Diamagnetism and the Landau bound combined

(a) A particle in the plane has H = Π² + V, where Π = p − A and ħ = 2m = 1. The field curl A is B = 3r/2, and V = r²/2. Enclose its lowest energy E₀ over all angular momenta.
(b) As in (a), with B = 3r.

Bounds are rounded outwards (lower ones down, upper ones up). Gaps and percentages come from the rounded numbers as printed.

(a) As [Π₁, Π₂] = iB, Π² − B is a square. By the diamagnetic inequality also Π² ≥ div W − W² for any radial field W, with div W = W′ + W/r. Mixing them in shares θ and 1 − θ gives H ≥ U = V + θB + (1 − θ)(div W − W²).

θ = 1 has U = r²/2 + 3r/2, and so E₀ ≥ 0.

θ = 0 with W = 7r/10 has
  U = r²/2 + (7/5 − 49r²/100) = r²/100 + 7/5
  U − 7/5 = r²/100 ≥ 0
so E₀ ≥ 7/5 = 1.4.

θ = 1/3 with W = 5r/6 + 1/4 has
  U = r²/2 + (1/3)(3r/2) + (2/3)(−25r²/36 − 5r/12 + 77/48 + 1/(4r)) = r²/27 + 2r/9 + 77/72 + 1/(6r)
  r(U − 211/144) = r³/27 + 2r²/9 − 19r/48 + 1/6 = (r − 3/4)²(r/27 + 5/18) + 1/96 ≥ 0
so E₀ ≥ 211/144 > 1.46.

Upper bound. Take A azimuthal, of size r²/2. Radial states see the potential r⁴/4 + r²/2. The state ψ = e^(−ar²/2) has ⟨rⁿ⁺²⟩/⟨rⁿ⟩ = (n + 2)/(2a), and kinetic energy a. So ⟨H⟩ = a + 1/(2a²) + 1/(2a), which has a minimum near a = 1.17, and a = 5/4 gives E₀ ≤ 5/4 + 8/25 + 2/5 = 197/100 = 1.97.

So 1.46 ≤ E₀ ≤ 1.97, a gap of 34% of ⟨Π²⟩ (1.51). Numerically (uncertified) E₀ ≈ 1.951. On the same scale the lower bounds 0.00, 1.40 and 1.46 miss it by 129%, 36% and 33%, and the upper by 1.3%.

(b) θ = 1 has U = r²/2 + 3r, and so E₀ ≥ 0.

θ = 0 with W = 2r/3 has
  U = r²/2 + (4/3 − 4r²/9) = r²/18 + 4/3
  U − 4/3 = r²/18 ≥ 0
so E₀ ≥ 4/3 > 1.333.

θ = 1/2 with W = r + 1/2 has
  U = r²/2 + (1/2)·3r + (1/2)(−r² − r + 7/4 + 1/(2r)) = r + 7/8 + 1/(4r)
  r(U − 15/8) = r² − r + 1/4 = (r − 1/2)² ≥ 0
so E₀ ≥ 15/8 = 1.875.

Upper bound. Take A azimuthal, of size r². Radial states see the potential r⁴ + r²/2. The state ψ = e^(−ar²/2) has ⟨rⁿ⁺²⟩/⟨rⁿ⟩ = (n + 2)/(2a), and kinetic energy a. So ⟨H⟩ = a + 2/a² + 1/(2a), which has a minimum near a = 1.69, and a = 5/3 gives E₀ ≤ 5/3 + 18/25 + 3/10 = 403/150 < 2.687.

So 1.875 ≤ E₀ ≤ 2.687, a gap of 34% of ⟨Π²⟩ (2.36). Numerically (uncertified) E₀ ≈ 2.6589. On the same scale the lower bounds 0.000, 1.333 and 1.875 miss it by 113%, 56% and 33%, and the upper by 1.2%.